Diffusion coefficient of an exclusion process whose hops depend on four neighbours

Each site of an infinite chain is empty (0) or holds a particle (1). Strings of adjacent sites change at these rates:
001000 ⇌ 000100: 1 both ways
001001 ⇌ 000101: 1 both ways
001010 ⇌ 000110: 1 both ways
011000 ⇌ 010100: 1 both ways
011001 ⇌ 010101: 1 both ways
011010 ⇌ 010110: 3 both ways
011011 ⇌ 010111: 2 both ways
101000 ⇌ 100100: 1 both ways
101001 ⇌ 100101: 1 both ways
101010 ⇌ 100110: 1 both ways
111010 ⇌ 110110: 2 both ways
111011 ⇌ 110111: 1 both ways
In equilibrium the sites are independent, and 0, 1 have probabilities 3/4, 1/4. Particles are conserved, so there is no gap: if nothing else is conserved, hydrodynamics predicts that a wave of small wave number k relaxes at the rate Dk². Bound the Green–Kubo coefficient D.

Bounds are rounded outwards (lower ones down, upper ones up). Percentages come from the printed bounds, and the one after “at least” is rounded down.

The density is 1/4, and the particle number's variance per site is χ = 3/16. By the Varadhan–Spohn formula, Dχ is the infimum of ΣPc(d + δG)². The sum is over the forward moves, of probability P, rate c and particle displacement d, and δG is the change in any weighted count G of local patterns. G = 0 gives Dχ ≤ (243/4096) + (81/4096) + (81/4096) + (81/4096) + (27/4096) + (27/4096)(3) + (9/4096)(2) + (81/4096) + (27/4096) + (27/4096) + (9/4096)(2) + (3/4096) = 3/16, so D ≤ 1.

Upper bounds. Let N count a pattern, with * for any site. Scaling one count optimally removes b²/A, where b = ΣPc·d·δG and A = ΣPc·δG². For G = N(1*11) − N(11*1), the flux Pc splits by (d, δG) as (1, −1): 405/32768, (1, 0): 69/512, (1, 1): 945/32768, (1, 2): 189/16384. The distinct gains from a pattern of up to 5 sites that contains no 0, alone or less its mirror image:
G | b | A | D ≤
N(1*11) | 81/4096 | 279/8192 | 0.9388
N(1*111) | 81/16384 | 0.007210 | 0.9820
N(1*11) − N(11*1) | 81/2048 | 0.08734 | 0.9045
N(1*111) − N(111*1) | 81/8192 | 0.01040 | 0.9499
Together, N(1*11) − N(11*1), N(1*111) − N(111*1) and N(1**11) − N(11**1) have A = [[1431/16384,513/65536,−783/32768], [513/65536,2727/262144,783/131072], [−783/32768,783/131072,27/512]] and b = (81/2048, 81/8192, 0). The weights −A⁻¹b = (−0.443, −445/829, −116/829) remove b·A⁻¹b, and give D ≤ 0.8783.

Lower bounds. Take other reversible rates a, of either sign, on the same moves, such that forward minus backward rates in a window equal h(window less its last site) − h(window less its first). Then ΣPa·δG = 0 for every G, and Cauchy–Schwarz gives Dχ ≥ (ΣPad)²/Σ(Pa²/c).
With each rule padded to 6 sites, take a = 4 for 001000→000100, 4 for 001001→000101, 5 for 001010→000110, 5 for 011000→010100, 5 for 011001→010101, 1 for 011010→010110, −4 for 011011→010111, 4 for 101000→100100, 4 for 101001→100101, 5 for 101010→100110, −4 for 111010→110110, −9 for 111011→110111. Then h = 4[**1**] + [**11*] − 5[**111] − [*1*1*] + 5[*1*11] + [*11**] − 5[*111*] + 5[11*1*] − 5[111**], where brackets test a pattern. So Dχ ≥ (171/256)²/(3177/1024), and D ≥ 0.7669.

Optimizing over all patterns, or all such rates, within a window:
sites | independent choices of a | D ≥ | D ≤ | seconds
2 | – | – | 1.000 | <0.01
3 | – | – | 1.000 | <0.01
4 | – | – | 0.9045 | <0.01
5 | – | – | 0.8783 | 0.01
6 | 2 | 0.7669 | 0.8660 | 0.03
7 | – | – | 0.8588 | 0.2
8 | 4 | 0.7882 | 0.8535 | 0.5
10 | 16 | 0.8054 | – | 1

So 0.8054 ≤ D ≤ 0.8535, a width of 5.6% of the upper bound. The uncorrelated estimate G = 0 is too high by at least 17%. With the same rates at other densities (a on 8 sites, G on 7):
density | bound from G = 0 | D ≥ | D ≤
1/28 | 1.000 | 0.9965 | 0.9970
1/10 | 1.000 | 0.9713 | 0.9761
1/2 | 1.000 | 0.2533 | 0.6350
3/4 | 1.000 | 0.6168 | 0.7583